²⁰⁴Pb in the i13/2–p3/2–f5/2–p1/2 shell model with a surface delta force, spin 2

²⁰⁴Pb is modelled as 22 neutrons outside an inert ¹⁸²Pb core, in the finite basis of the orbits 0i13/2, 2p3/2, 1f5/2 and 2p1/2 at ε = 0, 0.7, 1 and 1.6 MeV. They interact only through the surface delta force −4πA δ(Ω₁₂), with all radial integrals set to 1 and A = 0.15 MeV. Bound E, the lowest of the 71 levels with spin I = 2 and either parity.

Bounds are rounded outwards (lower ones down, upper ones up). Gaps come from the printed numbers, and each set of other percentages is rounded to sum to 100%, counting any unlisted rest.

Some diagonal elements of the interaction V, in MeV:
p3/2–p3/2, J = 0, 2: −0.30, −0.06
p3/2–f5/2, J = 1…4: 0, −0.05, 0, −0.17
p3/2–p1/2, J = 1, 2: 0, −0.12
f5/2–f5/2, J = 0, 2, 4: −0.45, −0.10, −0.04
f5/2–p1/2, J = 2, 3: −0.18, 0
p1/2–p1/2, J = 0: −0.15
Between J = 0 pairs in i13/2, p3/2, f5/2, p1/2, V ≈ [−1.05, −0.56, −0.69, −0.40; −0.56, −0.30, −0.37, −0.21; −0.69, −0.37, −0.45, −0.26; −0.40, −0.21, −0.26, −0.15].

Average over all determinants of (i13/2)¹⁴ (p3/2)⁴ (f5/2)⁴. Pair counts times means of the unrounded V are 91·(−0.0808) for i13/2–i13/2, 56·(−0.0750) for i13/2–p3/2, 56·(−0.0750) for i13/2–f5/2, 6·(−0.1000) for p3/2–p3/2, 16·(−0.0750) for p3/2–f5/2 and 6·(−0.0900) for f5/2–f5/2. With Σε = 6.8, this centroid, taken without regard to spin, is −11.29.

H is the sum over 231 pairs of V + (ε₁ + ε₂)/21, whose lowest eigenvalues are at least −1.908 (J = 0⁺), −0.708 (J = 2⁺), −0.309 (J = 4⁺), −0.274 (J = 5⁻), −0.263 (J = 7⁻), −0.187 (J = 9⁻), −0.091 (J = 6⁺), −0.063 (J = 8⁺) and −0.043 (J = 10⁺). So E ≥ 231·(−1.908) ≥ −440.75. By Yang's bound one pair state holds at most 22·6/(2·26) = 33/13 pairs, so filling the multiplets gives E ≥ (33/13)·(−1.908) + (165/13)·(−0.708) + (297/13)·(−0.309) + (363/13)·(−0.274) + (495/13)·(−0.263) + (627/13)·(−0.187) + 33·(−0.091) + (561/13)·(−0.063) + (33/13)·(−0.043) ≥ −53.41.

Minimizing ⟨H⟩ over two-body density matrices that obey necessary conditions gives a lower bound. Coupled to good angular momentum, the matrix has 67 entries, with ⟨I²⟩ = 6 (which fixes the spin only on average). D, Q and G require ⟨O†O⟩ ≥ 0 for O = aa, a†a† and a†a, and T1 and T2 require ⟨O†O + OO†⟩ ≥ 0 for a†a†a† and a†a†a, in blocks labelled by the rank and parity of O. Where a row's optimum clearly violates a block not yet imposed, one is named.
conditions | blocks, largest size | E ≥ | gap | violated eigenvalue | time
D | 15, 6 | −266.18 | 13048% | G(1⁺): −22 | 30 ms
DQ | 30, 6 | −16.83 | 261% | G(1⁺): −1.1 | 40 ms
DG | 35, 9 | −12.76 | 52% | Q(0⁺): −0.57 | 80 ms
DQG | 50, 9 | −12.55 | 42% | T2(5/2⁻): −0.015 | 90 ms
+T1 | 80, 16 | −12.55 | 42% | T2(5/2⁻): −0.015 | 0.3 s
+T2 | 115, 50 | −12.52 | 40% | – | 2 s
From above, diagonalization in the better parity sector (486 states, 0.2 s) gives −11.74. So −12.52 ≤ E ≤ −11.74 MeV, with the lower bound from the +T2 row, whose own certificate isn't printed. Gaps to that upper bound are shares of 1.95 MeV, the depth of V's lowest eigenvalue.

In the trial state, the DQG certificate's squares make up its gap of 0.81 MeV (G 97%, Q 3%). Of its 20 G blocks, these matter most. Listed, from unrounded values, are the lowest eigenvalue at the DQ optimum, the MeV lost if the block is dropped, its squares' value in the trial state, and the main transitions in its leading square.
block | eigenvalue | loss | value | transitions
(1⁺) | −1.09 | 0.63 | 0.13 | 52% i13/2→i13/2, 25% f5/2→f5/2, 6% p1/2→p1/2
(3⁺) | −0.60 | 0.14 | 0.28 | 96% i13/2→i13/2
(4⁻) | −0.12 | 0.020 | 0.05 | 89% f5/2→i13/2, 11% i13/2→f5/2
(5⁺) | −0.37 | 0.015 | 0.02 | 98% i13/2→i13/2
(6⁻) | −0.18 | 0.011 | 0.04 | 58% p1/2→i13/2, 26% f5/2→i13/2, 7% p3/2→i13/2
(2⁺) | −0.60 | 0.010 | 0.13 | 45% p1/2→f5/2, 31% p1/2→p3/2, 9% f5/2→p3/2
(5⁻) | −0.12 | 0.0075 | 0.05 | 56% p3/2→i13/2, 22% f5/2→i13/2, 19% i13/2→p3/2

The orbits' occupations (uncertified), and the number of pairs in the fullest J = 0 state:
optimum | i13/2 | p3/2 | f5/2 | p1/2 | pairs
DQ | 12.86 | 3.33 | 4.90 | 0.91 | 5.55
DQG | 13.46 | 3.57 | 4.48 | 0.49 | 2.00
+T1 | 13.46 | 3.57 | 4.48 | 0.49 | 2.00
+T2 | 13.45 | 3.54 | 4.51 | 0.50 | 2.00
diagonalization | 13.76 | 3.59 | 4.03 | 0.62 | 1.17

The lowest level of each of these spins, with the same H, has these two lower bounds and upper bound:
I | DQG | +T2 | E ≤
0 | −12.58 | −12.56 | −12.55
2 | −12.55 | −12.52 | −11.74
4 | −12.47 | −12.39 | −11.51
6 | −12.30 | −12.16 | −10.47
8 | −11.99 | −11.79 | −10.46
10 | −11.57 | −11.29 | −9.93
Above the I = 0 level, I = 2 lies at 0.03 to 0.82, I = 4 lies at 0.16 to 1.05 and I = 6 lies at 0.39 to 2.09 MeV, and I = 8 and 10 lie above it too. A mixture of the I = 0 and 10 trial states has the same ⟨I²⟩ as I = 2 and an energy of at most −12.40, so no further positivity condition could lift that spin's bound above that energy.